The hyperfine ground state of a copper complex with 16 nuclei

A spin 1/2, S₁, has H = Σ A S₁·I (model values, MHz) with 1 × ⁶³Cu (I = 3/2, A = 50), 1 × ¹H (I = 1/2, A = 10), 2 × ³⁵Cl (I = 3/2, A = 6), 8 × ³¹P (I = 1/2, A = 5), 2 × ³⁵Cl (I = 3/2, A = 4) and 2 × ¹⁴N (I = 1, A = −30). Bound the lowest energy E₀.

Bounds are rounded outwards (lower ones down, upper ones up), term by term in the sums for δ. Errors come from the printed bounds.

E₀ is at least the sum of the minima of H's parts, and for spins a ≤ b a dot product lies between −a(b+1) and ab. Nucleus by nucleus, E₀ ≥ −50×(1/2)×(3/2 + 1) − 10×(1/2)×(1/2 + 1) − 2×6×(1/2)×(3/2 + 1) − 8×5×(1/2)×(1/2 + 1) − 2×4×(1/2)×(3/2 + 1) − 2×30×(1/2)×1 = −155.

Call the groups' total spins S₂ to S₇. A star of bonds has no sign problem, so by Perron–Frobenius the ground state has each at its largest size, K = 3/2 for S₂, 1/2 for S₃, 2×3/2 = 3 for S₄, 8×1/2 = 4 for S₅, 2×3/2 = 3 for S₆ and 2×1 = 2 for S₇. Lieb–Mattis gives its total spin, S = |3/2 + 1/2 + 3 + 4 + 3 − 2 − 1/2| = 19/2. The collinear state gives E₀ ≤ −(1/2)×(50×3/2 + 10×1/2 + 6×3 + 5×4 + 4×3 + 30×2) = −95, and group by group E₀ ≥ −50×(1/2)×(3/2 + 1) − 10×(1/2)×(1/2 + 1) − 6×(1/2)×(3 + 1) − 5×(1/2)×(4 + 1) − 4×(1/2)×(3 + 1) − 30×(1/2)×2 = −132.5.

Slice the couplings into nested layers, each with one coupling to a sum of spins S(…):
  40 S₁·S₂ ≥ −40×(1/2)×(3/2 + 1) = −50
  4 S₁·S(2,3) ≥ −4×(1/2)×(2 + 1) = −6
  S₁·S(2,3,4) ≥ −1×(1/2)×(5 + 1) = −3
  S₁·S(2,3,4,5) ≥ −1×(1/2)×(9 + 1) = −5
  4 S₁·S(2…6) ≥ −4×(1/2)×(12 + 1) = −26
  −30 S₁·S₇ ≥ −30×(1/2)×2 = −30
So E₀ ≥ −120.

The negative couplings give at least −30, and the positive ones can be treated better. For spin 1/2 and A > 0 the ground state has every group up and the central spin down, mixed with single flip-flops. Its energy is −ΣAK/2 − δ, where the secular equation reads δ = Σ A²K/(2ΣAK + 2δ − A). Here 2ΣAK = 260 and A²K = 50²×3/2 = 3750, 10²×1/2 = 50, 6²×3 = 108, 5²×4 = 100, 4²×3 = 48. The right side falls with δ, so upper and lower bounds alternate, starting from half the largest A:
  δ ≤ 25 gives δ ≥ 3750/260 + 50/300 + 108/304 + 100/305 + 48/306 ≥ 14.42 + 0.16 + 0.35 + 0.32 + 0.15 = 15.4
  δ ≥ 15.4 gives δ ≤ 3750/240.8 + 50/280.8 + 108/284.8 + 100/285.8 + 48/286.8 ≤ 15.58 + 0.18 + 0.38 + 0.35 + 0.17 = 16.66
  δ ≤ 16.66 gives δ ≥ 3750/243.32 + 50/283.32 + 108/287.32 + 100/288.32 + 48/289.32 ≥ 15.411 + 0.176 + 0.375 + 0.346 + 0.165 = 16.473
  δ ≥ 16.473 gives δ ≤ 3750/242.946 + 50/282.946 + 108/286.946 + 100/287.946 + 48/288.946 ≤ 15.436 + 0.177 + 0.377 + 0.348 + 0.167 = 16.505
So E₀ ≥ −30 − (260/4 + 16.505) = −111.505.

From above, couple spins of sizes a and b to c (a ⊗ b → c), step by step. In a coupled state Sᵢ acts as gᵢS(X) (projection theorem), with g = 1 at first. Joining X to Y adds the energy G times the product S(X)·S(Y), where G = Σ A gᵢgⱼ over the bonds between them:
  Align S(1,7) to 5/2: g = 1/5 for spin 1/2 and 4/5 for spin 2, inner bonds −30×1 = −30.
  Align S(3,4,5,6) to 21/2: g = 1/21 for spin 1/2, 2/7 for spin 3 and 8/21 for spin 4.
  S(1,7) with S₂, 5/2 ⊗ 3/2 → 1: product (2 − 8.75 − 3.75)/2 = −5.25, G = 50×(1/5) = 10, energy −52.5; g scales by (8.75 − 5.25)/2 = 7/4 and −3/4.
  S(1,2,7) with S(3,4,5,6), 1 ⊗ 21/2 → 19/2: product (99.75 − 2 − 120.75)/2 = −11.5, G = 10×(1/21)×(7/20) + 6×(2/7)×(7/20) + 5×(7/20)×(8/21) + 4×(2/7)×(7/20) = 11/6, energy −253/12.
So E₀ ≤ −30 − 52.5 − 253/12 = −1243/12, with S = 19/2.

Diagonalizing 293 states certifies −109.17 ≤ E₀ ≤ −109.16 MHz. Measured from the upper end, and relative to the 14.16 that it gains below the collinear state, the errors are 324% for nuclei, 165% for groups, 77% for layers, 17% for δ and 39% for the coupled state. At total Sᶻ = 19/2, ⟨Sᶻ⟩ ≈ −0.390 for S₁, 1.275 for S₂, 0.483 for S₃, 2.951 for S₄, 3.951 for S₅, 2.975 for S₆ and −1.745 for S₇.